Exactly solvable pieces for the SU(3) Heisenberg model on the pendant-spin hyperhoneycomb lattice, J = (1, 2/3, 2/3)

SU(3) spins, each with three colours, sit on the infinite hyperhoneycomb lattice with one extra site hanging from every site. Its 3D cell has eight sites (A1 to A4, B1 to B4), and A2(0,1,0) is A2 shifted by (0,1,0) cells. Each cell's ten bonds form three symmetry classes:
class 1, J₁ = 1: A1–A3, A2–A4 (making dimers)
class 2, J₂ = 2/3: A1–A2, A1–A2(0,1,0), A3–A4(0,0,1), A3–A4(−1,0,1) (making chains)
class 3, J₃ = 2/3: A1–B1, A2–B3, A3–B4, A4–B2 (to the pendant sites, making dimers)
H = Σ J Pᵢⱼ counts each bond once, and Pᵢⱼ swaps two sites' colours. Bound the ground-state energy per site, e.

Decimal bounds are rounded outwards (lower ones down, upper ones up). Gaps and percentages come from the printed numbers.

Let pₖ be the mean of ⟨P⟩ over class k. The classes have 1/4, 1/2 and 1/2 bonds per site, so e = (1/4)p₁ + (1/3)p₂ + (1/3)p₃. An operator inequality on a small piece, averaged over its symmetry copies, constrains p₁, p₂ and p₃ in any state. Minimizing e under such constraints gives a lower bound. A piece's sites are numbered as listed. The sum C of all swaps within a set equals Σ (column − row) over the boxes of its Young diagram, which has at most three rows, and subsets' diagrams combine by the Littlewood–Richardson rule. Diagrams are given by row lengths, in the order of the C terms.

Single bonds allow −1 ≤ p₁, p₂, p₃ ≤ 1, so e ≥ −11/12, with the optimum p = (−1, −1, −1).

Stars.
(a) On the three-arm star {A1, A2, A3, B1}, P₁₂+P₁₃+P₁₄ = C(1…4) − C(2…4) has minimum −2, at [2,1,1] [2,1] (C = −2, 0), and next −1, at [3,1] [3] (C = 2, 3). Its bonds 1–3 (class 1), 1–2 (class 2) and 1–4 (class 3) give p₁ + p₂ + p₃ ≥ −2, which the last optimum's −3 violates.
(b) On the four-arm star {A1, A2, A3, B1, A2(0,1,0)}, P₁₂+P₁₃+P₁₄+P₁₅ = C(1…5) − C(2…5) has minimum −2, at [2,2,1] [2,2] (C = −2, 0) and [3,1,1] [3,1] (C = 0, 2), and next −1, at [4,1] [4] (C = 5, 6). Its bonds 1–3 (class 1), 1–2, 1–5 (class 2) and 1–4 (class 3) give p₁ + 2p₂ + p₃ ≥ −2, which the last optimum's −4 violates.
By p₃ ≥ −1, (a) and (b), e = (1/12)p₃ + (1/6)(p₁ + p₂ + p₃) + (1/12)(p₁ + 2p₂ + p₃) ≥ −1/12 − 1/3 − 1/6 = −7/12, now at p = (−1, 0, −1).

Trial states give upper bounds.
A group of n sites, antisymmetrized in n colours, has P = −1 inside. Between groups of n and m sites with s colours in common, ⟨P⟩ = s/(nm).
Colour {A1, A3, B4} with 1,2,3, {A2, A4, B3} with 1,2,3, {B1} with 1 and {B2} with 1, and repeat in every cell. Then p₁ = −1, p₂ = 1/3 and p₃ = (2 × (−1) + 2 × 1/3)/4 = −1/3, so e ≤ −1/4 = −0.25.
Random colours have e = 11/36, and the trial state gains 5/9 on that.

Each row keeps the pieces above it, except in the last column. Gaps run from the exact fractions above to the −1/4 of the trial state, relative to that gain.
pieces added | inequalities kept for these pieces (the strongest for each left side) | e ≥ | gap | e ≥ from these and single bonds
single bonds | 6 | −0.9167 | 120% | −0.9167
stars | 8 | −0.5834 | 60% | −0.5834
Of the inequalities kept in all rows together, six aren't printed above, as no bound in the table needs them.

So −0.5834 ≤ e ≤ −0.2500. The trial state leaves slack 2/3 in p₃ ≥ −1, 1 in (a) and 4/3 in (b). Multiplied by 1/12, 1/6 and 1/12, that is 17%, 50% and 33% of the gap of 1/3.

Varying J₃ alone also uses:
  p₁ + 2p₂ ≥ −2, from equal weights on the three-arm star {A1, A2, A3, A2(0,1,0)}
The bound is then a broken line:
J₃ | optimal p | e ≥
0 to 1/3 | (−1, −1/2, 0) | −5/12
1/3 to 2 | (−1, 0, −1) | −1/4 − (1/2)J₃